At which order in the interaction does each density-matrix bound fail? 1,4-cyclohexadiene (C₆H₈), (4e, 4o)

The model geometry is D2h, with these bond lengths in Å: C1–C2, C4–C5 1.32; C1–C6, C2–C3, C3–C4, C5–C6 1.50; C1–H1, C2–H2, C4–H5, C5–H6 1.08; C3–H3, C3–H4, C6–H7, C6–H8 1.10. Angles: C4–C3–C2 113°, H3–C3–C2 110°, H2–C2–C3 116°. Dihedrals: C4–C3–C2–C1 0°, C6–C1–C2–C3 0°, H3–C3–C2–C1 about 123°, H2–C2–C3–C4 180°, H1–C1–C2–C3 180°. H is the Coulomb Hamiltonian of 4 electrons in the 4 active orbitals of a ¹Ag CASSCF/6-31G solution, with 20 inner orbitals (6 ag, 1 b₂g, 3 b₃g, 5 b₁u, 4 b₂u, 1 b₃u) kept full. The orbitals listed are the canonical Hartree–Fock orbitals of this H. This finite model is defined by its integrals in double precision, and its lower bounds say nothing about the continuum.

Orbitals (D2h labels; main atomic weights):
1 (b₁g): π(C1–C2, C4–C5); C1/C2/C4/C5 2p 100%
2 (b₃u): π(C1–C2, C4–C5); C1/C2/C4/C5 2p 95%
3 (au): π*(C1–C2, C4–C5); C1/C2/C4/C5 2p 100%
4 (b₂g): π*(C1–C2, C4–C5); C1/C2/C4/C5 2p 94%

The determinant Φ with occupations |2200⟩ lies at −231.7427 hartree. E is H's lowest singlet eigenvalue, in millihartree (mEh) from there, and −E will be called the correlation energy. Now let F be Φ's Fock operator and H(λ) = F + λ(H − F), with integrals again in double precision. E(λ) is its lowest singlet eigenvalue minus ⟨Φ|H(λ)|Φ⟩. How do the lower bounds on E(λ)/λ² depend on λ?

Energy bounds are rounded outwards (lower ones down, upper ones up). The gaps and percentages that follow come from the printed numbers, and are rounded up where marked ≤.

⟨H⟩ is linear in the one- and two-electron density matrices (the moments), so its minimum under conditions that every state obeys is a lower bound, here certified in interval arithmetic. The minimizing moments are called the optimum. With annihilators a, occupations n = a†a and their total N, ⟨B†B⟩ ≥ 0 for any linear combination B of monomials aa (D), a†a† (Q) or a†a (G). For aaa (T1) or a†aa (T2), the three-electron terms cancel in ⟨B†B + BB†⟩ ≥ 0. The moments are spin-invariant, and obey the sum rules ⟨X(N − 4)⟩ = ⟨XS_z⟩ = 0 for X = 1 or a†a.

The orbital energies are −363, −361, 247, 277 mEh. As λ → 0, E/λ² tends to the MP2 energy. In it, moving electrons i,j → a,b gives −c(x² + y² − xy)/Δ, with the repulsion integrals x = (i,a|j,b) and y = (i,b|j,a), the rise Δ in orbital energies, and c = 1, 2 or 4 orderings of the indices. The largest terms are:
1,2 → 3,4: (1,3|2,4) = 76 and (1,4|2,3) = 63, so −4×(76² + 63² − 76×63)/1248 = −15.9
1,1 → 3,3: (1,3|1,3) = 79, so −79²/1220 = −5.1
2,2 → 4,4: (2,4|2,4) = 73, so −73²/1276 = −4.2
1,1 → 4,4: (1,4|1,4) = 65, so −65²/1280 = −3.3
2,2 → 3,3: (2,3|2,3) = 62, so −62²/1216 = −3.2
From unrounded integrals, all terms add up to −31.55 (uncertified).

Bounds on E/λ², from above by the numerically exact full-CI state Ψ, with each gap as a share of that correlation energy. Pauli caps each spin orbital at one electron, and – was not solved. At λ = 2, the lowest state is no longer one that resembles Φ.
λ | weight of Φ | upper | D+Pauli | DQ | DG | DQG | DQG+T1 | DQG+T1+T2
1/32 | 0.99998 | −32.0316 | −16908 (52685%) | −57.9 (81%) | −32.0335 (0.0059%) | −32.0321 (0.0016%) | −32.0317 (≤ 0.00032%) | –
1/16 | 0.99990 | −32.5327 | −8455 (25889%) | −58.4 (80%) | −32.5347 (0.0061%) | −32.5333 (0.0018%) | −32.5328 (≤ 0.00031%) | –
1/8 | 0.9996 | −33.5811 | −4229 (12493%) | −59.4 (77%) | −33.5834 (0.0068%) | −33.5821 (0.0030%) | −33.5813 (≤ 0.00060%) | −33.5812 (≤ 0.00030%)
1/4 | 0.9980 | −35.8826 | −2116 (5797%) | −61.5 (71%) | −35.8863 (0.010%) | −35.8851 (0.0070%) | −35.8832 (0.0017%) | −35.8827 (≤ 0.00028%)
1/2 | 0.9891 | −41.4984 | −1060 (2454%) | −66.2 (60%) | −41.5106 (0.029%) | −41.5088 (0.025%) | −41.5006 (0.0053%) | −41.4985 (≤ 0.00025%)
1 | 0.916 | −59.1350 | −533 (801%) | −80.2 (36%) | −59.1970 (0.10%) | −59.1903 (0.094%) | −59.1404 (0.0091%) | −59.1359 (0.0015%)
2 | 0.000 | −146.0807 | −316.7 (117%) | −315.4 (116%) | −146.284 (0.14%) | −146.2713 (0.13%) | −146.0814 (0.00048%) | −146.0808 (≤ 0.000069%)
−1/2 | 0.9959 | −25.3349 | −598 (2260%) | −51.1 (102%) | −25.3440 (0.036%) | −25.3420 (0.028%) | −25.3363 (0.0055%) | −25.3350 (≤ 0.00040%)
−1 | 0.989 | −21.1320 | −326 (1443%) | −50.1 (137%) | −21.1525 (0.097%) | −21.1510 (0.090%) | −21.1356 (0.017%) | −21.1321 (≤ 0.00048%)
seconds at λ = 1 | – | – | 0.02 | 0.02 | 0.03 | 0.04 | 0.05 | 0.08

If a gap in E goes as λᵖ, then doubling λ multiplies the gap in E/λ² by 2ᵖ⁻².
conditions | λ | p
D+Pauli | 1/32 to 1/16 | 2 + log₂(8422.4673/16875.9684) = 1.0
DQ | 1/32 to 1/16 | 2 + log₂(25.8673/25.8684) = 2.0
DG | 1/32 to 1/16 | 2 + log₂(0.0020/0.0019) = 2.1
DQG | 1/4 to 1/2 | 2 + log₂(0.0104/0.0025) = 4.1
DQG+T1 | 1/2 to 1 | 2 + log₂(0.0054/0.0022) = 3.3
To judge by these couplings: D+Pauli fails already at first order; DQ and DG get the second-order (MP2) term wrong; DQG has an error that falls much faster than λ²; the order is not clear for DQG+T1; DQG+T1+T2 is too tight to measure.

An eigenvalue is the least value of a condition's mean square over B with coefficients of norm 1. These are uncertified, like the moments below (– if above −10⁻⁵).
λ | 1/8 | 1/4 | 1/2 | 1 | 2 | −1/2 | −1
G at the DQ optimum | −0.0026 | −0.011 | −0.050 | −0.34 | −1.0 | −0.024 | −0.065
T1 at the DQG optimum | – | – | – | −0.00008 | −0.080 | −0.0010 | −0.0034
T2 at the DQG optimum | – | – | – | −0.00035 | −0.13 | −0.0024 | −0.0074

At λ = 1/4, the DQ optimum violates G, for example on orbitals 1, 2 [π(C1–C2, C4–C5)]. Take B₁ = a†₂↑a₁↓ and B₂ = a†₁↑a₂↓.
rounded mean of | Ψ | DQ
B₁†B₁ = n₁↓(1−n₂↑) = n₁↓ − n₁↓n₂↑ | 0.0005 | −0.0004
B₂†B₂ = (1−n₁↑)n₂↓ = n₂↓ − n₁↑n₂↓ | 0.0006 | −0.0004
B₁†B₂ = a†₁↓a₂↑a†₁↑a₂↓ = −a†₁↑a†₁↓a₂↓a₂↑ | −0.0005 | −0.0012
The last column's −0.0004 for B₁ is already impossible, and the cross term makes it worse. For B = B₁ + B₂, ⟨B†B⟩ = −0.0004 − 0.0004 − 2×0.0012 = −0.0032, against 0.0001 in Ψ.

At λ = 2, the DQ optimum violates G, for example on orbitals 1, 2 [π(C1–C2, C4–C5)] and 3, 4 [π*(C1–C2, C4–C5)]. Take B₁ = a†₁↑a₃↑ and B₂ = a†₂↓a₄↓.
rounded mean of | Ψ | DQ
B₁†B₁ = (1−n₁↑)n₃↑ = n₃↑ − n₁↑n₃↑ | 0.313 | 0.000
B₂†B₂ = (1−n₂↓)n₄↓ = n₄↓ − n₂↓n₄↓ | 0.280 | 0.000
B₁†B₂ = a†₃↑a₁↑a†₂↓a₄↓ = −a†₂↓a†₃↑a₄↓a₁↑ | −0.254 | −0.750
In the last column B₁ has a mean square of about zero, which by Cauchy–Schwarz leaves no room for such a cross term. For B = B₁ + B₂, ⟨B†B⟩ = 0.000 + 0.000 − 2×0.750 = −1.500, against 0.085 in Ψ.

At λ = 2, the DQG optimum violates T1, for example on orbitals 1, 2 [π(C1–C2, C4–C5)] and 3 [π*(C1–C2, C4–C5)]. Take B₁ = a₃↓a₃↑a₁↑ and B₂ = a₂↓a₂↑a₁↑ (braces are anticommutators).
rounded mean of | Ψ | DQG
{B₁†, B₁} = n₁↑n₃↑n₃↓ + (1−n₁↑)(1−n₃↑)(1−n₃↓) = 1 − n₁↑ − n₃↑ − n₃↓ + n₁↑n₃↑ + n₁↑n₃↓ + n₃↑n₃↓ | 0.361 | 0.249
{B₂†, B₂} = n₁↑n₂↑n₂↓ + (1−n₁↑)(1−n₂↑)(1−n₂↓) | 0.001 | −0.001
{B₁†, B₂} = [n₁↑ + (1−n₁↑)]a†₃↑a†₃↓a₂↓a₂↑ = a†₃↑a†₃↓a₂↓a₂↑ | 0.014 | 0.124
The last column's −0.001 for B₂ is already impossible, and the cross term makes it worse. For B = B₁ − 2B₂, ⟨B†B + BB†⟩ = 0.249 − 4×0.001 − 4×0.124 = −0.251, against 0.309 in Ψ.

At λ = −1, the DG optimum violates Q, for example on orbitals 1, 2 [π(C1–C2, C4–C5)] and 3, 4 [π*(C1–C2, C4–C5)]. Take B₁ = a†₄↑a†₄↓, B₂ = a†₃↑a†₃↓, B₃ = a†₁↑a†₁↓ and B₄ = a†₂↑a†₂↓.
rounded mean of | Ψ | DG
B₁†B₁ = (1−n₄↑)(1−n₄↓) = 1 − n₄↑ − n₄↓ + n₄↑n₄↓ | 0.99169 | 0.99389
B₂†B₂ = (1−n₃↑)(1−n₃↓) = 1 − n₃↑ − n₃↓ + n₃↑n₃↓ | 0.99134 | 0.99367
B₃†B₃ = (1−n₁↑)(1−n₁↓) = 1 − n₁↑ − n₁↓ + n₁↑n₁↓ | 0.00303 | 0.00516
B₄†B₄ = (1−n₂↑)(1−n₂↓) = 1 − n₂↑ − n₂↓ + n₂↑n₂↓ | 0.00262 | 0.00498
B₁†B₂ = a₄↓a₄↑a†₃↑a†₃↓ = a†₃↑a†₃↓a₄↓a₄↑ | 0.00271 | 0.00087
B₁†B₃ = a₄↓a₄↑a†₁↑a†₁↓ = a†₁↑a†₁↓a₄↓a₄↑ | 0.03292 | 0.03464
B₁†B₄ = a₄↓a₄↑a†₂↑a†₂↓ = a†₂↑a†₂↓a₄↓a₄↑ | 0.03925 | 0.04132
B₂†B₃ = a₃↓a₃↑a†₁↑a†₁↓ = a†₁↑a†₁↓a₃↓a₃↑ | 0.04375 | 0.04510
B₂†B₄ = a₃↓a₃↑a†₂↑a†₂↓ = a†₂↑a†₂↓a₃↓a₃↑ | 0.03240 | 0.03326
B₃†B₄ = a₁↓a₁↑a†₂↑a†₂↓ = a†₂↑a†₂↓a₁↓a₁↑ | 0.00271 | 0.00078
For B = B₁ + B₂ − 13B₃ − 12B₄, the last column gives ⟨B†B⟩ = 0.99389 + 0.99367 + 169×0.00516 + 144×0.00498 + 2×0.00087 − 26×0.03464 − 24×0.04132 − 26×0.04510 − 24×0.03326 + 312×0.00078 = −0.04134, against 0.01030 in Ψ.

The DQ gap is 340 times the DG gap with repulsion (λ = 1), and 1413 times it with attraction (λ = −1).